Coupled CH₃ tops in dimethylsilane

In dimethylsilane (SMILES C[SiH2]C), top 1 is a CH₃ on Si and top 2 a CH₃ on Si. Let φᵢ be top i's angle from the potential's minimum, right-handed about the bond that points out to it. With pᵢ = −i∂/∂φᵢ, yᵢ = 1 − cos 3φᵢ and sᵢ = sin 3φᵢ, the model on the torus is, in cm⁻¹,

H = 5.77p₁² + 5.77p₂² − 0.76p₁p₂ + 278y₁ + 278y₂ + 22y₁y₂ − 19s₁s₂.

The potential was fitted to MP2/def2-TZVP energies of relaxed structures (rms error 3 cm⁻¹), and the kinetic terms come from the moments of inertia; the rounded numbers define H. Each pᵢ is conserved modulo 3. Let E(σ₁,σ₂) be the lowest level with pᵢ ≡ σᵢ, and bound E(0,0), E(1,0), E(1,1) and E(1,−1) well enough to order them. All claims are about this model, not about experiment.

Bounds, including derived ones and the separated tops' levels, are rounded outwards (lower ones down, upper ones up), unless marked ≈. The percentage comes from the printed numbers.

First separate the tops, using −0.76p₁p₂ ≥ −0.38(p₁² + p₂²), 22y₁y₂ ≥ 0 and −19s₁s₂ ≥ −9.5(s₁² + s₂²). Then H ≥ h₁ + h₂, with h₁ = 5.39p₁² + 278y₁ − 9.5s₁² and h₂ the same for top 2. Plane waves with a bounded tail give their two lowest levels from below: h₁ has 76.701 and 224.375 for σ = 0, and 76.703 and 224.297 for σ = ±1. The sum of the two tops' lowest levels bounds a sector's lowest level. The smaller sum with one top excited, β, bounds its next level.

sector | separable bound | β
(0,0) | 153.402 | 301.076
(1,0) | 153.404 | 300.998
(1,1) | 153.406 | 301
(1,−1) | 153.406 | 301

Against the upper bound E(0,0) ≤ 163.652397 found below, this is 10.3 too low (6.3% of E(0,0), in 300 ms), whereas the product state closest to the last Ritz vector below gives E(0,0) ≤ 163.6561, 0.0037 higher. Switching on one coupling at a time (uncertified), −0.76p₁p₂ moves the level by −0.085 and leaves a slack of 5.1; 22y₁y₂ moves the level by 0.51 and leaves a slack of 0.51; −19s₁s₂ moves the level by −0.066 and leaves a slack of 4.6.

In waves with pᵢ = σᵢ + 3kᵢ, the diagonal is the kinetic energy plus 578, and the elements for a step in (p₁, p₂) are −150 for ±(3, 0), −150 for ±(0, 3), 10.25 for ±(3, 3) and 0.75 for ±(3, −3). Keep |kᵢ| ≤ M. The Ritz vector's mean and variance, evaluated exactly, go into Temple's inequality with β. In the table it first beats the separable bound at M = 3, where it is 163.7687 − 114.73/(301.076 − 163.7687) ≈ 162.933 for E(0,0). Differences between sectors are taken before the levels' bounds are rounded.

M | E(0,0) | E(1,0) − E(0,0) | E(1,1) − E(1,−1) | time
1 | [11, 214] | [−210, 205] | [−225, 226] | 9 ms
2 | [150, 168] | [−19, 18] | [−22, 22] | 20 ms
3 | [162.93, 163.77] | [−1.1, 0.9] | [−1.4, 1.4] | 30 ms
4 | [163.637, 163.654] | [−0.023, 0.021] | [−0.036, 0.036] | 50 ms
5 | [163.65225, 163.65241] | [0.00235, 0.00279] | [−0.00041, 0.00041] | 60 ms
6 | [163.652395, 163.652397] | [0.0026208, 0.0026231] | [−2.5×10⁻⁶, 2.3×10⁻⁶] | 80 ms
7 | [163.652396, 163.652397] | [0.0026223, 0.0026224] | [−1.06×10⁻⁷, −0.91×10⁻⁷] | 100 ms
8 | [163.652396, 163.652397] | [0.0026223, 0.0026224] | [−9.8655×10⁻⁸, −9.8627×10⁻⁸] | 200 ms

The sign of E(1,0) − E(0,0) is fixed at M = 5 and the sign of E(1,1) − E(1,−1) is fixed at M = 7. The last row's bounds also put E(1,1) − E(1,0) in [0.0026223, 0.0026224], so the order in dimethylsilane is E(0,0) < E(1,0) < E(1,1) < E(1,−1). The splitting E(1,0) − E(0,0) is 78.614 to 78.618 MHz. For independent tops the splittings would add; here the mean of E(1,±1) departs from that by an amount in [2.36×10⁻⁸, 2.38×10⁻⁸]. Alone, and uncertified, −0.76p₁p₂ would make E(1,1) − E(1,−1) equal to −1.4×10⁻⁷, and −19s₁s₂ to 4.0×10⁻¹¹.

Gaps and ratios use the printed bounds unless stated. Intermediate decimals and uncertified values are each rounded from full precision. The conclusions use the row M = 8.